Quantum free energy of a cubic–quartic well at T = 1/3

With ħ and Boltzmann's constant 1, H = p²/2 + V on the whole line, and V = x⁴ + 4x³ + 5x². Bound F = −T ln Z, where Z = tr e^(−H/T).

Bounds are rounded outwards (lower ones down, upper ones up), and the gaps between them come from the printed numbers, unless stated otherwise.

Take a Gaussian state centred at −1/4 with variances 3/16 in x and 4/3 in p. By Wick, ⟨x⁴⟩ = 23/128, ⟨x³⟩ = −5/32 and ⟨x²⟩ = 1/4, so ⟨H⟩ = 2/3 + 23/128 − 5/8 + 5/4 = 565/384. The variances' product is (n + ½)² = 1/4, and that Bose occupation n gives the entropy S = (n + 1)ln(n + 1) − n ln n = 0. Any state has ⟨H⟩ − TS ≥ F (Gibbs–Bogoliubov), so F ≤ 1.4714.

Oscillator states |n⟩ of frequency 8/3 about −2/9 have ⟨H⟩ ≈ 0.21094n² + 2.5304n + 1.4706, whose lowest values are 1.471, 4.212, 7.375, 10.960, 14.967. By Peierls's inequality their Boltzmann factors sum to at most Z, so all those with n ≤ 39 together give F ≤ 1.4706.

From below, V = (6/5)x² + (2/5)x − 1/100 + P with P = (x² + 2x − 1/10)² ≥ 0. Dropping P lowers every level, and leaves a harmonic well with floor −13/300 at −1/6 and ω² = 12/5. The floor plus T ln(2 sinh(ω/2T)), about −0.04333 + 0.77139, gives F ≥ 0.7280.

Golden–Thompson, tr e^(A+B) ≤ tr e^A e^B, puts F above its classical value: Z ≤ √(T/2π) ∫e^(−V/T). The first factor is 0.23033, and interval arithmetic puts the integral at most 0.47434, so F ≥ 0.7380. Keeping ω²(x + 1/7)²/2 with the kinetic energy, for ω = 12/7, Mehler's kernel gives Z ≤ √(ω/(2π sinh(ω/T))) ∫exp((κ(x + 1/7)² − V)/T) with κ = ω²/2 − Tω tanh(ω/2T) ≈ 0.9046. The first factor is 0.05646, and with κ unrounded the integral is at most 0.6052, so F ≥ 1.1254.

Jensen's inequality for paths about their centroid (Feynman–Hibbs) smears V with variance 1/(12T) = 1/4 into x⁴ + 4x³ + (13/2)x² + 3x + 23/16. The same formula then bounds Z from below, with an integral of at least 0.027128, so F ≤ 1.6919. Binding paths to their centroid with frequency ω = 8/3 (Feynman–Kleinert) cuts the variance to v = (T/ω²)(u coth u − 1) ≈ 0.14075, where u = ω/2T, and adds T ln(sinh u/u) − ω²v/2 ≈ 0.1396. The potential is then about x⁴ + 4x³ + 5.845x² + 1.689x + 0.9028. Unrounded, it gives an integral of at least 0.05427, so F ≤ 1.4607.

Another split, picked for its gap in a larger basis, is V = (7/3)x² + (8/3)x − 4/9 + P with P = (x² + 2x − 2/3)². Now keep P, and let Π project on the harmonic well's lowest states. The levels of ΠHΠ bound F from above. Replacing P by the smaller PΠ(ΠPΠ)⁻¹ΠP (Bazley–Fox) bounds it from below, and changes only finitely many harmonic levels, so the rest sum exactly. Gaps are relative to the estimated mean energy above V's minimum, Δ ≈ 1.43.
states | F ≥ | F ≤ | gap/Δ | time
2 | 1.399 | 1.504 | 7.3% | <0.01 s
4 | 1.420 | 1.448 | 2.0% | <0.01 s
6 | 1.4226 | 1.4276 | 0.35% | <0.01 s
8 | 1.42345 | 1.42398 | 0.037% | <0.01 s
12 | 1.423601 | 1.423636 | 0.0024% | <0.01 s
16 | 1.4236062 | 1.4236072 | 7.0×10⁻⁵% | <0.01 s
With 12 states the first levels lie in [1.4241, 1.4242], [3.5905, 3.5908], [5.5849, 5.5857], [7.984, 7.987], [10.671, 10.681]. With the first split, 12 states would leave an unrounded gap of 0.018% of Δ.

These are the bounds on F over a range of temperatures, with each simple method's parameters chosen anew.
T | harmonic: F ≥ | classical: F ≥ | Mehler: F ≥ | 16 states | Gaussian: F ≤ | Peierls: F ≤ | Hibbs: F ≤ | Kleinert: F ≤
4/3 | 0.234 | 0.903 | 1.025 | [1.127, 1.128] | 1.276 | 1.273 | 1.141 | 1.134
2/3 | 0.659 | 0.979 | 1.214 | [1.397, 1.398] | 1.461 | 1.460 | 1.467 | 1.418
1/3 | 0.728 | 0.738 | 1.125 | [1.423, 1.424] | 1.472 | 1.471 | 1.692 | 1.461
1/6 | 0.732 | 0.487 | 0.994 | [1.424, 1.425] | 1.472 | 1.471 | 2.244 | 1.469
1/12 | 0.732 | 0.302 | 0.896 | [1.424, 1.425] | 1.472 | 1.471 | 4.107 | 1.470